Magnetization curves of an Ising model on the square lattice of alternating rows, with J₁, J₁′, J₁″ and J₃′

The infinite square lattice of alternating rows consists of the integer points (x, y), of type A for even y and B for odd y, with metric R² = x² + y². Each site has a spin σ = ±1, and H = Σ J σᵢσⱼ, counting each pair once, with couplings labelled by symmetry class.

class | R² | example | pairs per site
1 | 1 | (0,0) to (0,1), A–B | 1
1′ | 1 | (0,0) to (1,0), A–A | 1/2
1″ | 1 | (0,1) to (1,1), B–B | 1/2
3′ | 4 | (0,0) to (2,0), A–A, ends share no class-1 neighbours | 1/2

Bound the least energy per site E₀ at each magnetization M from 0 to 1, for (J₁, J₁′, J₁″, J₃′) = (6, 4, −5, 1), (12, 10, 11, 3) and (5, 3, 3, 3).

With spatial averages M = ⟨σ⟩ and C = ⟨σᵢσⱼ⟩, the energy per site is E = J₁C₁ + (1/2)J₁′C₁′ + (1/2)J₁″C₁″ + (1/2)J₃′C₃′. An inequality that holds in every state of a small cluster can be averaged over all the cluster's symmetry images. That makes it a linear constraint on these moments in any configuration, periodic or not. Below, a, b, c, … are the values on a cluster's sites, in order, and brackets give the classes of their pairs. Coexisting domains of two structures attain the chord between their points (M, E). Kanamori's method proves a chord to be E₀ by writing E minus the chord as a sum of nonnegative terms. Overall M = (M_A + M_B)/2.

For (6, 4, −5, 1), E = 6C₁ + 2C₁′ − (5/2)C₁″ + (1/2)C₃′. A search of periodic cells suggests these structures, with moments (M_A, M_B, C₁, C₁′, C₁″, C₃′):
I: σ = −1 only where x + 2y ≡ 0, 1 mod 4 (8-site cell); (0, 0, −1, 0, 0, −1); M = 0, E = −13/2
II: σ = −1 only where 2x + 3y ≡ 0, 2 mod 6 (6-site cell); (−1/3, 1, −1/3, −1/3, 1, −1/3); M = 1/3, E = −16/3
III: σ = −1 only where 2x + y ≡ 0 mod 4 (4-site cell); (0, 1, 0, −1, 1, 1); M = 1/2, E = −4
IV: σ = −1 only where 2x + 3y ≡ 0 mod 6 (6-site cell); (1/3, 1, 1/3, −1/3, 1, −1/3); M = 2/3, E = −4/3
V: σ = +1 everywhere; (1, 1, 1, 1, 1, 1); M = 1, E = 6

On the pair a (0,0), b (0,1) [types AB; in class 1], L₁ = ⟨(1−a)(1−b)⟩ = 1 − M_A − M_B + C₁ ≥ 0.
On the straight row a (0,0), b (1,0), c (2,0) [types AAA; ab, bc in class 1′; ac in 3′], ⟨(a+b+c)²⟩ = 3 + 4C₁′ + 2C₃′ ≥ 1, as the sum is odd, so L₂ = 1 + 2C₁′ + C₃′ ≥ 0.
On the square a (1,0), b (0,0), c (0,1), d (1,1) [types AABB; bc, da in 1; ab in 1′; cd in 1″], one of a ≠ b, b ≠ c, c = d, d ≠ a must fail. Their failure rates obey (1 + C₁′)/2 + 2(1 + C₁)/2 + (1 − C₁″)/2 ≥ 1, or L₃ = 2 + 2C₁ + C₁′ − C₁″ ≥ 0.
On a (2,0), b (2,1), c (1,1), d (0,1), e (0,0) [types ABBBA; ab, de in 1; bc, cd in 1″; ea in 3′], one of a ≠ b, b = c, c = d, d ≠ e, e ≠ a must fail. Their failure rates obey 2(1 + C₁)/2 + 2(1 − C₁″)/2 + (1 + C₃′)/2 ≥ 1, or L₄ = 3 + 2C₁ − 2C₁″ + C₃′ ≥ 0.
Chord I–II is exact, as E − ((7/2)M − 13/2) = (7/4)L₁ + (1/8)L₂ + (7/4)L₃ + (3/8)L₄ ≥ 0.
Chord II–III is exact, as E − (8M − 8) = 4L₁ + (1/2)L₂ + L₃ + (3/2)(1 − C₁″) ≥ 0.
On (0,0), (1,0) [types AA; in class 1′], L₅ = ⟨(1−a)(1−b)⟩ = 1 − 2M_A + C₁′ ≥ 0.
Chord III–IV is exact, as E − (16M − 12) = 6L₁ + (1/2)L₂ + L₅ + 2(1 − M_B) + (5/2)(1 − C₁″) ≥ 0.
On (0,0), (2,0) [types AA; in class 3′], L₆ = ⟨(1−a)(1−b)⟩ = 1 − 2M_A + C₃′ ≥ 0.
Chord IV–V is exact, as E − (22M − 16) = 6L₁ + 2L₅ + (1/2)L₆ + 5(1 − M_B) + (5/2)(1 − C₁″) ≥ 0.

So in a field, with energy E − hM, M = 0 for 0 < h < 7/2, M = 1/3 for 7/2 < h < 8, M = 1/2 for 8 < h < 16, M = 2/3 for 16 < h < 22 and M = 1 for h > 22. A linear program at fixed M also bounds E₀, starting from the range that the one-site moments leave each term alone (Fréchet's inequalities). The table gives its bound at the M of I, II, III and IV as larger clusters are admitted, and the worst gap there, relative to the 13/2 by which I beats a random arrangement with the same M, which has E = 0.

M | 0 | 1/3 | 1/2 | 2/3 | gap
each term alone (Fréchet) | −11 | −7 | −5 | −4/3 | 69%
plus L on ≤ 3 sites | −10 | −6 | −4 | −4/3 | 54%
plus L on ≤ 4 sites | −7 | −16/3 | −4 | −4/3 | 7.7%
plus L on ≤ 5 sites | −13/2 | −16/3 | −4 | −4/3 | 0

For (12, 10, 11, 3), E = 12C₁ + 5C₁′ + (11/2)C₁″ + (3/2)C₃′. The candidates are:
VI: σ = −1 only where x + y ≡ 0 mod 2 (4-site cell); (0, 0, −1, −1, −1, 1); M = 0, E = −21
VII: σ = −1 only at (0,0), (1,1), (1,3), with periods (2,2), (2,−2) (8-site cell); (1/2, 0, −1/2, 0, −1, 0); M = 1/4, E = −23/2
VIII: σ = −1 only where 2x + 3y ≡ 0, 5 mod 6 (6-site cell); (1/3, 1/3, −1/3, −1/3, −1/3, −1/3); M = 1/3, E = −8
IV: M = 2/3, E = 22/3
V: M = 1, E = 24

On (0,1), (1,1) [types BB; in class 1″], L₇ = ⟨(1−a)(1−b)⟩ = 1 − 2M_B + C₁″ ≥ 0.
On a (0,0), b (1,0), c (2,0), d (0,1), e (1,1) [types AAABB], add these lines, whose means follow the arrows:
  −(a + b) → −2M_A
  −(d + e) → −2M_B
  ad + be → 2C₁
  ab → C₁′
  de → C₁″
  ac → C₃′
  bd − ce → 0, in a further class 2, with R² = 2
Over 2⁵ states the least sum is −3, so L₈ = 3 − 2M_A − 2M_B + 2C₁ + C₁′ + C₁″ + C₃′ ≥ 0.
Chord VI–VII is exact, as E − (38M − 21) = 9L₁ + (7/2)L₅ + (7/2)L₇ + (3/2)L₈ + (1/2)(1 + C₁″) ≥ 0.
Chord VII–VIII is exact, as E − (42M − 22) = 10L₁ + 4L₅ + (1/2)L₆ + (9/2)L₇ + L₈ ≥ 0.
Chord VIII–IV is exact, as E − (46M − 70/3) = 12L₁ + (1/3)L₂ + (13/3)L₅ + (7/6)L₆ + (11/2)L₇ ≥ 0.
Chord IV–V is exact, as E − (50M − 26) = 12L₁ + 5L₅ + (3/2)L₆ + (11/2)L₇ + 2(1 − M_B) ≥ 0.
So M = 0 for 0 < h < 38, M = 1/4 for 38 < h < 42, M = 1/3 for 42 < h < 46, M = 2/3 for 46 < h < 50 and M = 1 for h > 50.

For (5, 3, 3, 3), E = 5C₁ + (3/2)C₁′ + (3/2)C₁″ + (3/2)C₃′. The candidates are:
VI: M = 0, E = −13/2
VIII: M = 1/3, E = −19/6
IV: M = 2/3, E = 13/6
V: M = 1, E = 19/2

Chord VI–VIII is exact, as E − (10M − 13/2) = 2L₁ + (3/2)L₈ ≥ 0.
Chord VIII–IV is exact, as E − (16M − 17/2) = 5L₁ + (1/2)L₂ + (1/2)L₅ + L₆ + (3/2)L₇ ≥ 0.
Chord IV–V is exact, as E − (22M − 25/2) = 5L₁ + (3/2)L₅ + (3/2)L₆ + (3/2)L₇ + 3(1 − M_B) ≥ 0.
So M = 0 for 0 < h < 10, M = 1/3 for 10 < h < 16, M = 2/3 for 16 < h < 22 and M = 1 for h > 22. At M = 0 the linear program's bound, with Fréchet's inequalities always kept, drops from −13/2 to −8 without L₈. No other single L matters there.

The searches whose results were kept took 0.03 s, with candidate clusters and inequalities already listed.